¹⁹F in the d5/2–s1/2–d3/2 shell model with pairing and quadrupole forces

¹⁹F is modelled as one proton and two neutrons outside an inert ¹⁶O core, in the finite basis of the orbits 0d5/2, 1s1/2 and 0d3/2 at ε = 0, 0.9 and 5.1 MeV. They interact only through isovector pairing of time-reversed states, with G = 0.5 MeV (so that a J = 0 pair in one orbit gains (j + ½)G), and the force −0.2 MeV·(r₁r₂/b²)² P₂(cos θ₁₂) between distinct nucleons, for oscillator orbitals of length b. Bound the ground-state energy E, the lowest of 128 levels.

Bounds are rounded outwards (lower ones down, upper ones up). Gaps come from the printed numbers, and each set of other percentages is rounded to sum to 100%, counting any unlisted rest.

Diagonal elements of the interaction V, in MeV:
d5/2–d5/2, J = 0…5: −2.06, −0.37, −0.06, 0.23, 0.28, −0.20
d5/2–s1/2, J = 2, 3: 0.08, −0.40 (T = 0) and −0.08, 0.40 (T = 1)
d5/2–d3/2, J = 1…4: −0.43, 0.15, 0.22, −0.20 (T = 0) and −0.35, −0.04, 0.40, −0.08 (T = 1)
s1/2–s1/2, J = 0, 1: −0.50, 0
s1/2–d3/2, J = 1, 2: −0.40, −0.08 (T = 0) and 0.40, 0.08 (T = 1)
d3/2–d3/2, J = 0…3: −1.49, −0.10, 0.29, −0.10
Between J = 0 pairs in d5/2, s1/2, d3/2, V ≈ [−2.06, −1.56, −1.40; −1.56, −0.50, −1.27; −1.40, −1.27, −1.49].

Average over all determinants of protons (d5/2)¹, neutrons (d5/2)². Pair counts times means of the unrounded V, isospin 0 then 1, are (7/6)·(−0.080) + (11/6)·0.012 for d5/2–d5/2. With Σε = 0, this centroid gives E ≤ −0.07.

H is the sum over 3 pairs of V + (ε₁ + ε₂)/2, whose lowest eigenvalues, with their (J, T), are at least −3.296 (0, 1), −0.626 (1, 0), −0.506 (3, 0) and −0.373 (2, 1). So E ≥ 3·(−3.296) ≥ −9.89.

Minimizing ⟨H⟩ over two-body density matrices that obey necessary conditions gives a lower bound. Coupled to good angular momentum, the matrix has 63 entries, with ⟨T²⟩ ≥ 3/4. D, Q and G require ⟨O†O⟩ ≥ 0 for O = aa, a†a† and a†a, and T1 and T2 require ⟨O†O + OO†⟩ ≥ 0 for a†a†a† and a†a†a, in blocks labelled by the rank and isospin of O. Where a row's optimum clearly violates a block not yet imposed, one is named.
conditions | blocks, largest size | E ≥ | gap | violated eigenvalue | time
D | 10, 5 | −9.89 | 173% | G(1, 0): −0.18 | 30 ms
DQ | 20, 5 | −9.89 | 173% | G(1, 0): −0.18 | 40 ms
DG | 22, 8 | −5.50 | 51% | T2(5/2, 1/2): −0.011 | 70 ms
DQG | 32, 8 | −5.50 | 51% | T2(5/2, 1/2): −0.011 | 80 ms
+T1 | 45, 22 | −5.50 | 51% | T2(5/2, 1/2): −0.011 | 0.2 s
+T2 | 60, 66 | −5.26 | 44% | – | 1 s
From above, Hartree–Fock (90 ms) gives −1.69 and diagonalization (128 states, 10 ms) gives −3.67. So −5.26 ≤ E ≤ −3.67 MeV, with the lower bound from the +T2 row, whose own certificate isn't printed. Gaps to that upper bound are shares of 3.60 MeV, the trial state's gain below the centroid.

In the trial state, the DQG certificate's squares make up its gap of 1.83 MeV (G 79%, D 21%). Of its 12 G blocks, these matter most. Listed, from unrounded values, are the lowest eigenvalue at the DQ optimum, the MeV lost if the block is dropped, its squares' value in the trial state, and the main transitions in its leading square.
block | eigenvalue | loss | value | transitions
(1, 0) | −0.18 | 0.36 | 0.26 | 37% d3/2→d5/2, 36% d3/2→d3/2, 15% d5/2→d5/2
(5, 0) | −0.18 | 0.096 | 0.44 | 100% d5/2→d5/2
(2, 0) | −0.17 | 0.093 | 0.19 | 47% s1/2→d5/2, 35% d5/2→s1/2, 14% d3/2→s1/2
(3, 0) | −0.18 | 0.075 | 0.49 | 74% d3/2→d5/2, 12% d3/2→d3/2, 9% d5/2→d5/2
(4, 0) | −0.05 | 0.013 | 0.05 | 94% d3/2→d5/2, 6% d5/2→d3/2

The orbits' occupations (uncertified), and the number of pairs in the fullest J = 0 isotriplet, with I the total spin:
optimum | d5/2 | s1/2 | d3/2 | pairs | ⟨I²⟩
DQ | 2.20 | 0.61 | 0.20 | 3.00 | −20.4
DQG | 2.36 | 0.55 | 0.09 | 1.60 | 0.7
+T1 | 2.36 | 0.55 | 0.09 | 1.60 | 0.7
+T2 | 2.35 | 0.57 | 0.08 | 1.56 | 0.1
Hartree–Fock | 2.54 | 0.45 | 0.01 | 0.39 | 14.9
diagonalization | 2.60 | 0.35 | 0.05 | 1.07 | 8.8
The +T2 optimum is still no state, as an odd number of nucleons has ⟨I²⟩ ≥ 3/4.

Neighbouring nuclei, with the same H, have these two lower bounds and upper bound:
nucleus | DQG | +T2, proton number fixed exactly | E ≤
¹⁸F | −2.95 | −2.95 | −2.94
¹⁹F | −5.50 | −4.36 | −3.67
²⁰F | −7.29 | −5.17 | −3.63
²¹F | −7.96 | −5.19 | −4.41
For ¹⁹F itself, fixing the proton number sharpens the result to E ≥ −4.36 MeV. Removing a neutron from ¹⁹F changes E by 0.72 to 1.42 MeV. E(¹⁸F) + E(²⁰F) − 2E(¹⁹F) is between −0.78 and 2.15, which leaves its sign open.